Three electrons on a sphere

Three electrons move on a continuous sphere of radius R = 5 bohr. In units of R and ħ²/mR², and with angular momenta l, H = Σ½lᵢ² + ΣV over three pairs, with V = 5/r along the chord r. E is the lowest level of symmetry ²D°.

Bounds are rounded outwards (lower ones down, upper ones up); a tiny safety margin can shift even round values. Gaps come from the printed numbers.

Shells l = 0, 1, 2, 3, … have energies 0, 1, 3, 6, … This symmetry first occurs in the configuration p³, and has 1, 2, 3, 2, 2, 4, 3, … multiplets at kinetic energies 3, 4, 7, 8, 9, 12, 13, … So r ≤ 2 gives E ≥ 3 + 3 × 2.5 = 10.5.

In Legendre polynomials 1/r = ΣPₖ and r = 4/3 − (4/5)P₁ − (4/21)P₂ − (4/45)P₃ − … By exchange symmetry and angular momentum J, that state and the first of some other symmetries have these numbers of pairs.
pair | J | ⟨1/r⟩ = ⟨P₀⟩ + ⟨P₁⟩ + … | ⟨r⟩ | ²D° | ⁴S° | ²Dᵉ | ⁴D°
sp, antisymmetric | 1 | 1 − 1/3 = 2/3 | 8/5 | 0 | 0 | 3/2 | 1
sp, symmetric | 1 | 1 + 1/3 = 4/3 | 16/15 | 0 | 0 | 1/2 | 0
sd, antisymmetric | 2 | 1 + 0 − 1/5 = 4/5 | 48/35 | 0 | 0 | 0 | 1
p², antisymmetric | 1 | 1 + 0 − 1/5 = 4/5 | 48/35 | 3/2 | 3 | 0 | 0
p², symmetric | 2 | 1 + 0 + 1/25 = 26/25 | 232/175 | 3/2 | 0 | 1 | 0
pd, antisymmetric | 2 | 1 + 1/5 − 1/5 − 3/35 = 32/35 | 128/105 | 0 | 0 | 0 | 1
For ²D°, first order is 3 + 5 × (1.2000 + 1.5600), so E ≤ 16.801. Bazley's V ≥ Π(ΠV⁻¹Π)⁻¹Π, with Π projecting on this configuration, puts 1/⟨r⟩ for ⟨1/r⟩, giving 3 + 5 × (1.0938 + 1.1315) ≈ 14.127, but the untouched levels start at 4, so only that much is proved.

Projecting V + c on all products under a kinetic cut leaves the others above cut − 3c. For example 1/(V + 10.4) ≈ 0.0682 − 0.0152P₁ − 0.00975P₂ − 0.00683P₃ − … Against Rayleigh–Ritz there, relative to the Coulomb shift 10.6:
cut | multiplets | c | lower | upper | gap | time
7 | 3 | 0 | 7.000 | 13.930 | 65% | 20 ms
12 | 10 | 0 | 12.000 | 13.631 | 15% | 60 ms
19 | 25 | 1.8 | 13.565 | 13.577 | 0.11% | 70 ms
28 | 53 | 4.8 | 13.5695 | 13.5734 | 0.037% | 0.38 s
45 | 113 | 10.4 | 13.5710 | 13.5723 | 0.012% | 2.0 s
At the last cut c = 0 would give 13.5702. Altogether 13.5710 ≤ E ≤ 13.5723. In the trial state's main configurations, the projected (and trial) state has weight 0.483 (0.481) in p³, 0.465 (0.466) in spd, 0.032 (0.032) in pd², 0.012 (0.012) in sdf and 0.004 (0.004) in p²f, and its pairs average P₁ ≈ −0.317 (−0.318), P₂ ≈ −0.069 (−0.069) and P₃ ≈ 0.043 (0.043).

The same method encloses those other symmetries' lowest levels.
symmetry | first in | first order | lowest level | against E
⁴S° | p³ | 3 + 5 × (2.4000) ≈ 15.000 | [14.1362, 14.1380] | 0.5639 to 0.5670 above
²Dᵉ | sp² | 2 + 5 × (1.0000 + 0.6667 + 1.0400) ≈ 15.534 | [12.7487, 12.7543] | 0.8167 to 0.8236 below
⁴D° | spd | 4 + 5 × (0.6667 + 0.8000 + 0.9143) ≈ 15.905 | [15.1029, 15.1057] | 1.5306 to 1.5347 above